The 4fφ level of He⁺ beside an antiproton at R = 8 bohr

An electron in ℝ³ has H = −½Δ − 2/r_A + 1/r_B in atomic units, with A and B fixed 8 apart. In ξ = (r_A+r_B)/8 and η = (r_B−r_A)/8, 4fφ has axial angular momentum m = 3, no node in ξ and no node in η. We enclose the 4fφ eigenvalue E.

Bounds are rounded outwards (lower ones down, upper ones up). Gaps and percentages come from the printed numbers, unless stated otherwise.

At R = 0 the level is the 4f state of charge 1, at −1/32. At large R, 4fφ becomes A's n = 4 parabolic state with n₁ = 0, n₂ = 0, at −1/8.

With E = −(1/32)p², 2r_Ar_B(H−E) splits into
X = −∂(ξ²−1)∂ + 9/(ξ²−1) + p²(ξ²−1) − 8ξ on ξ > 1 and Y = −∂(1−η²)∂ + 9/(1−η²) + p²(1−η²) − 24η on |η| < 1.
Let α be X's lowest eigenvalue, and β Y's lowest. Both grow with p, and they cancel at the p of 4fφ. So any p and λ with α ≥ λ ≥ −β prove E ≥ −(1/32)p², and the reverse inequalities prove the reverse.

For a lower bound take p = 1.22 and λ = −6.65, and put ν = 8/2p = 200/61 and x = 2.44(ξ−1). Expand in Laguerre functions, f = x^(3/2) e^(−x/2) Σ cₖLₖ⁽³⁾(x), whose squared norms go as the binomials C(k+3,3). X is the diagonal 4.88(k+2) − ν(ν−1) − 8, plus D†D with D = x d/dx + x/2 − 139/61, minus 10.98/(x+4.88). D†D is a sum of squares that link neighbouring k. The last term is −9/4 plus more squares, since f²x/(x+4.88) is the minimum of (f−d)² + xd²/4.88 over a second series d with coefficients dₖ. Dropping the squares that reach k ≥ 2 can only lower X + 6.65. It leaves a diagonal tail ≥ 8.44 and this form, exact in the proof and rounded here:
−1.311c₀² + 14.28c₁² + (0.7787c₀ + 4c₁)² + 2.25(c₀ − d₀)² + 9(c₁ − d₁)² + 1.844(d₀ − d₁)².
Gaussian elimination, here and below on the exact form, gives the pivots 4.09 (d₀), 0.309 (c₀), 6.69 (d₁), 7.63 (c₁). Each negative one counts an eigenvalue under λ, and with no negative pivot, α ≥ −6.65.

On series Σ (2l+1)uₗPₗ⁽³⁾(η) of associated Legendre functions, Y − 6.65 has the form Σ C(l+3,6)[(2l+1)(l²+l−30.65)uₗ² + 24(l+4)(uₗ−uₗ₊₁)² + 1.4884(l+4)(l+5)(uₗ−uₗ₊₂)²/(2l+3)]. Dropping the squares that reach l ≥ 9 leaves a tail ≥ 59.35 and this symmetric 6×6 band matrix:
l | diagonal | to l+1 | to l+2 | pivot
3 | 46.71 | −168 | −9.261 | 46.7
4 | 909.2 | −1344 | −68.20 | 305
5 | 7490 | −6048 | −288.5 | 1269
6 | 39587 | −20160 | −916.9 | 7727
7 | 155741 | −55440 | – | 95266
8 | 381120 | – | – | 345695
With no negative pivot, β ≥ 6.65 and E ≥ −(1/32)(1.22)² ≥ −0.04652.

For an upper bound keep every square, but set the coefficients with k ≥ 2 or l ≥ 9 to zero, which can only raise α and β. At p = 1.21, λ = −6.7 and ν = 400/121, X + 6.7 gives
−1.492c₀² + 13.39c₁² + (0.8058c₀ + 4c₁)² + 4(−0.1942c₁)² + 2.25(c₀ − d₀)² + 9(c₁ − d₁)² + 1.860(d₀ − d₁)² + 9.298d₁²,
which is about −1.2 at (d₀, c₀, d₁, c₁) = (4, 8, 0, −1), so α < −6.7. Y − 6.7 gives Σ C(l+3,6)[(2l+1)(l²+l−30.7)uₗ² + 24(l+4)(uₗ−uₗ₊₁)² + 1.4641(l+4)(l+5)(uₗ−uₗ₊₂)²/(2l+3)], which is about −57814 at (u₃, u₄, u₅, u₆, u₇, u₈) = (500, 137, 29, 5, 1, 0). So β < 6.7 and E < −0.04575.

Keeping N Laguerre and L Legendre terms, and tuning p, gives these bounds on E. The spreads are the distances between the two bounds on α, and on β, at the true p.
N | L | α spread | β spread | lower | upper | gap/(−E) | time
0 | 0 | – | – | −0.255 | none | – | 7 ms
2 | 2 | 0.006 | 13 | −0.132 | −0.041 | 197% | 10 ms
2 | 4 | 0.006 | 0.5 | −0.0478 | −0.0460 | 3.9% | 7 ms
2 | 6 | 0.006 | 0.0009 | −0.046192 | −0.046166 | 0.056% | 7 ms
3 | 8 | 0.0003 | 5×10⁻⁷ | −0.0461701 | −0.0461689 | 0.0026% | 10 ms
4 | 8 | 3×10⁻⁵ | 5×10⁻⁷ | −0.04616919 | −0.04616906 | 0.00028% | 7 ms
5 | 8 | 5×10⁻⁶ | 5×10⁻⁷ | −0.046169098 | −0.046169079 | 4.1×10⁻⁵% | 7 ms
6 | 8 | 9×10⁻⁷ | 5×10⁻⁷ | −0.0461690865 | −0.0461690817 | 1.0×10⁻⁵% | 8 ms
8 | 10 | 4×10⁻⁸ | 9×10⁻¹¹ | −0.04616908248 | −0.04616908232 | 3.5×10⁻⁷% | 9 ms
The first row, with no squares, solves 8p + 4/p − 16/p² = 22.25. With long cuts but one whole group of squares omitted, the bound is −0.160 without 24(1−η) (247% too low), −0.0505 without p²(1−η²) (9.4% too low), −0.0499 without the differences of the dₖ (8.1% too low) and −0.0476 without D†D (3.1% too low).

Uncertified, the eigenfunctions of X and Y for 4fφ have ⟨ξ⟩ = 2.910, ⟨ξ²⟩ = 9.322, ⟨η⟩ = 0.461 and ⟨η²⟩ = 0.272. So ⟨1/r_A⟩ = (1/4)(2.910 + 0.461)/(9.322 − 0.272) = 0.0931, ⟨1/r_B⟩ = (1/4)(2.910 − 0.461)/(9.322 − 0.272) = 0.0677. Their unrounded values give ⟨−½Δ⟩ = 0.0725 and, by the virial theorem, dE/dR = −0.0033.

Going through the united atom's n = 4 shell, cuts that reach a gap of 0.01% before rounding give:
level | ξ, η nodes | p | N | L | E
4sσ | 3, 0 | 1.5 | 10 | 8 | [−0.068773, −0.068769]
4pσ | 2, 1 | 1.3 | 3 | 9 | [−0.055172, −0.055170]
4pπ | 2, 0 | 1.4 | 7 | 7 | [−0.062569, −0.062562]
4dσ | 1, 2 | 1.0 | 4 | 10 | [−0.033241, −0.033239]
4dπ | 1, 1 | 1.2 | 4 | 8 | [−0.045947, −0.045943]
4dδ | 1, 0 | 1.3 | 5 | 7 | [−0.054743, −0.054739]
4fσ | 0, 3 | 0.88 | 5 | 10 | [−0.024199, −0.024198]
4fπ | 0, 2 | 0.99 | 4 | 9 | [−0.030596, −0.030595]
4fδ | 0, 1 | 1.1 | 3 | 8 | [−0.038367, −0.038364]
4fφ | 0, 0 | 1.2 | 3 | 6 | [−0.046173, −0.046168]
This proves 4sσ < 4pπ < 4pσ < 4dδ < 4fφ < 4dπ < 4fδ < 4dσ < 4fπ < 4fσ.